A particle in a convex hexagon

The vertices are A(0, 0), B(4, 0), C(7, 1), D(7, 2), E(5, 3) and F(2, 3). Bound the lowest eigenvalue λ of the continuum −∇² with hard walls.

Bounds are rounded outwards (lower ones down, upper ones up), and mean energies are rounded up. Gaps and errors come from the printed bounds.

Each side has a linear function d that vanishes on it, and a point's distance from it is d/|∇d|.

side | function | length | value at (7/2, 3/2) | length/distance
AB | d₁ = y | 4 | 3/2 | 8/3
BC | d₂ = 3y + 4 − x | √10 | 5 | 2
CD | d₃ = 7 − x | 1 | 7/2 | 2/7
DE | d₄ = 11 − x − 2y | √5 | 9/2 | 10/9
EF | d₅ = 3 − y | 3 | 3/2 | 2
FA | d₆ = 3x − 2y | √13 | 15/2 | 26/15

The area is S = 15.5, the perimeter P = 17.004, and the last column adds up to Q = 9.7968. As d₁ + d₅ = 3, the inradius is R ≤ 3/(1 + 1) ≤ 1.500. With j = 2.4048255… the first zero of J₀, the classical inequalities for convex regions give:

name | inequality | bound
Hersch | λ ≥ (π/2R)² | 1.096
Makai | λ ≥ (πP/4S)² | 0.7423
Faber–Krahn | λ ≥ πj²/S | 1.172
Pólya–Szegő | λ ≤ j²Q/2S | 1.828
Pólya | λ ≤ (πP/2S)² | 2.970

Next, |∇ψ|² = (∂yψ)² + (∂xψ)². The longest chords in these directions are 3×(0, 1) (between F and (2, 0)) and (19/3)×(1, 0) (between C and (2/3, 1)). On a chord t×v, the squared derivative along v costs at least π²/t², so λ ≥ π²(1/9 + 9/361) ≥ 1.342.

Barta's bound is the infimum of −∇²φ/φ for a positive φ. With φ = d₁^0.9 d₂^0.1 d₃^0.8 d₄^0.3 d₅^0.7 d₆^0.5 that ratio is

0.09/d₁² + 0.9/d₂² + 0.16/d₃² + 1.05/d₄² + 0.21/d₅² + 3.25/d₆² − 0.54/(d₁d₂) + 1.08/(d₁d₄) + 1.26/(d₁d₅) + 1.8/(d₁d₆) − 0.16/(d₂d₃) + 0.3/(d₂d₄) + 0.42/(d₂d₅) + 0.9/(d₂d₆) − 0.48/(d₃d₄) + 2.4/(d₃d₆) − 0.84/(d₄d₅) − 0.3/(d₄d₆) − 1.4/(d₅d₆).

Exact Bernstein coefficients on 23 triangles show it to be at least 0.961. At (3.9, 1.7), where d = (1.7, 5.2, 3.1, 3.7, 1.3, 8.3), it is 0.9635. This bound is below Faber–Krahn's.

Crouzeix–Raviart elements prove λ₂ ≥ 2.71, so Temple's bound is mean − variance/(2.71 − mean). The trial states are d₁d₂d₃d₄d₅d₆ times a polynomial. The mean energy and variance below belong to the polynomial that is best for Temple, and Rayleigh's upper bound has its own.

degree | terms | mean | variance | Temple | Rayleigh | gap/Rayleigh | time
0 | 1 | 1.922 | 2.79 | no bound | 1.922 | – | 5 ms
1 | 3 | 1.663 | 1.742 | no bound | 1.651 | – | 5 ms
2 | 6 | 1.7686 | 1.1669 | 0.529 | 1.602 | 67% | 6 ms
4 | 15 | 1.852 | 0.806 | 0.912 | 1.574 | 42% | 10 ms
6 | 28 | 1.885 | 0.686 | 1.053 | 1.566 | 33% | 20 ms
8 | 45 | 1.910 | 0.598 | 1.162 | 1.5623 | 26% | 50 ms

Lehmann–Goerisch with 871 quintic finite-element functions gives 1.559454 ≤ λ ≤ 1.559456. Measured from the latter, Temple's error at degree 8 is about 140 times Rayleigh's. At B, with 161.6°, ψ grows as r^1.11, but these polynomials as r².